Is there a complete gap above band 1 of a body-centred cubic lattice with space group Im3̄m?

An atom in the infinite continuum has H = −∇² + V with

V = −0.8 [cos(x + y) + cos(x − y) + cyclic] − 1.5 (cos 2x cos y cos z + cyclic).

Lengths are in units of a/2π and energies of (2πħ/a)²/2m, for a cube of side a. Reciprocal vectors G = (h, j, l) have integer entries with h + j + l even, and |G|² = h² + j² + l². Bound Δ = min E₂(k) − max E₁(k), over the whole Brillouin zone of the primitive cell. “+ cyclic” adds the two images, under x → y → z → x, of all the terms before it in its sum.

Bounds are rounded outwards (lower ones down, upper ones up), and squared distances are rounded up. Percentages and bounds on Δ come from the printed numbers, unless marked “before rounding” or “by slope”.

Term by term, V ≥ v = −(0.8×6 + 1.5×3) = −9.3. Treated as separate oscillators (uncertified), the wells give Δ ≈ 4.0.

well at (in units of π) | per primitive cell | V | curvatures κ | quanta √(2κ) | lowest level
(0, 0, 0) | 1 | −9.30 | 12.2, 12.2, 12.2 | 4.94, 4.94, 4.94 | −1.89
(0, 0.60, 0.60) | 12 | −0.06 | 0.333, 1.13, 2.22 | 0.816, 1.50, 2.11 | 2.15

Symmetry and time reversal leave 1/48 of the zone, a tetrahedron with corners Γ = (0, 0, 0), N = (1/2, 1/2, 0), P = (1/2, 1/2, 1/2) and H = (1, 0, 0), where |k|² ≤ 1. Plane waves up to a cutoff give upper bounds. On the rest H(k) ≥ d(G) = (|G| − |k|max)² − 9.3. If every d exceeds 0.5, subtracting Σ V|G⟩⟨G|V/(d − 0.5) over them (Schur) gives a lower matrix, whose levels below 0.5 are lower bounds at every k. Where a coarse search puts the edges, the two matrices give:

G² up to | waves | least d | E₁ at H | E₂ at N
4 | 19 | (√6 − 1.00)² − 9.3 ≈ −7.2 | ≤ −1.47, no lower bound | ≤ 0.67, no lower bound
10 | 79 | (√12 − 1.00)² − 9.3 ≈ −3.2 | ≤ −2.68, no lower bound | ≤ 0.29, no lower bound
16 | 141 | (√18 − 1.00)² − 9.3 ≈ 1.2 | [−4.60, −2.86] | [−1.13, 0.19]
26 | 321 | (√30 − 1.00)² − 9.3 ≈ 10.7 | [−2.9323, −2.9265] | [0.1390, 0.1430]
34 | 429 | (√36 − 1.00)² − 9.3 ≈ 15.7 | [−2.9297, −2.9286] | [0.14073, 0.14149]

With 429 waves, the symmetry points and corners show that Δ ≤ 0.15 + 2.93 = 3.08:

k | levels for V = 0 | E₁ | E₂
Γ | 0, 2 (×12) | [−2.94, −2.93] | [0.40, 0.42]
N | 1/2 (×2) | [−2.94, −2.93] | [0.14, 0.15]
P | 3/4 (×4) | [−2.94, −2.93] | [0.26, 0.27]
H | 1 (×6) | [−2.93, −2.92] | [0.21, 0.23]

In between, use that H(k) − |k|² is affine in k. Cut the domain into eight cells and freeze the lowest state of each centre. Its energy is at least E₁ and convex in k, so the corners prove E₁ ≤ −2.84:

corners (worst 6 cells) | top Ritz value there
(1/2, 0, 0), (3/4, 1/4, 0), (3/4, 1/4, 1/4), H | −2.85, −2.91, −2.88, −2.84
(1/4, 1/4, 0), N, (1/4, 1/4, 1/4), (1/2, 0, 0) | −2.91, −2.84, −2.88, −2.85
(1/4, 1/4, 1/4), N, P, (1/2, 1/4, 1/4) | −2.88, −2.85, −2.84, −2.91
(1/2, 0, 0), N, (1/2, 1/4, 1/4), (3/4, 1/4, 1/4) | −2.85, −2.85, −2.91, −2.87
(1/2, 0, 0), N, (3/4, 1/4, 1/4), (3/4, 1/4, 0) | −2.85, −2.85, −2.88, −2.91
(1/2, 1/4, 1/4), N, P, (3/4, 1/4, 1/4) | −2.91, −2.85, −2.85, −2.88

For E₂, cut the domain afresh, and in each cell add to the lower matrix a large multiple of the projector on the centre's lowest state. That has rank one, so the least eigenvalue μ is still at most E₂. For any point c, μ − |k − c|² is concave in k, so its least value at the corners bounds the whole cell. With rounded entries this gives E₂ ≥ 0.05:

corners (worst 6 cells) | μ there | c | squared distance to c | least difference
(1/4, 1/4, 0), N, (1/4, 1/4, 1/4), (1/2, 0, 0) | 0.22, 0.07, 0.20, 0.20 | (0.5, 0.38, 0) | 0.08, 0.02, 0.15, 0.15 | 0.05
(1/4, 1/4, 1/4), N, (1/2, 1/4, 1/4), (1/2, 0, 0) | 0.20, 0.09, 0.16, 0.21 | (0.49, 0.37, 0.01) | 0.13, 0.02, 0.08, 0.14 | 0.07
(1/2, 0, 0), (3/4, 1/4, 0), (3/4, 1/4, 1/4), H | 0.16, 0.17, 0.18, 0.14 | (0.77, 0.03, 0.03) | 0.08, 0.05, 0.10, 0.06 | 0.08
(1/2, 0, 0), N, (1/2, 1/4, 1/4), (3/4, 1/4, 1/4) | 0.21, 0.12, 0.17, 0.16 | (0.57, 0.34, 0.07) | 0.13, 0.04, 0.05, 0.08 | 0.08
(1/2, 0, 0), N, (3/4, 1/4, 1/4), (3/4, 1/4, 0) | 0.19, 0.13, 0.16, 0.17 | (0.56, 0.31, 0.06) | 0.11, 0.05, 0.08, 0.05 | 0.08
(1/2, 1/4, 1/4), N, P, (3/4, 1/4, 1/4) | 0.16, 0.13, 0.19, 0.18 | (0.54, 0.46, 0.19) | 0.05, 0.04, 0.10, 0.10 | 0.08

Conversely, E₁ ≥ −2.9297 at H and E₂ ≤ 0.14149 at N, so Δ ≤ 3.07119. The slack is the distance to that, as a share of its size. Now bisect the worst cell repeatedly, each half keeping its parent's bound if that is better. Here the corner values and distances aren't rounded. For comparison, the last column uses only that √(E + 9.3) has slope at most 1 in k, with at least as many cells.

cells | max E₁ ≤ | min E₂ ≥ | Δ ≥ | slack | time | Δ ≥, by slope
1 + 1 | −2.60 | −0.24 | 2.36 | 23% | 0.2 s | −3.31
8 + 8 | −2.84 | 0.06 | 2.90 | 5.6% | 1.4 s | −0.11
40 + 40 | −2.896 | 0.133 | 3.029 | 1.4% | 7.2 s | 1.03
200 + 40 | −2.919 | 0.133 | 3.052 | 0.62% | 12 s | 1.81
800 + 40 | −2.927 | 0.133 | 3.060 | 0.36% | 33 s | 2.32

So 3.060 ≤ Δ ≤ 3.07119, and the gap is complete. Before rounding, the cutoff's uncertainty in the two levels behind the upper bound makes up 17% of this interval. The cells that could still hold the edges are too spread out to locate them. The oscillator estimate is about 1.3 times the gap.

The same proof at other depths gives:

V scaled by | max E₁ | min E₂ | Δ
0.25 | [0.42, 0.43] | [0.57, 0.58] | [0.14, 0.16]
0.5 | [−0.47, −0.45] | [0.58, 0.59] | [1.03, 1.06]
0.75 | [−1.62, −1.60] | [0.47, 0.49] | [2.07, 2.11]
1 | [−2.9297, −2.927] | [0.133, 0.14149] | [3.060, 3.07119]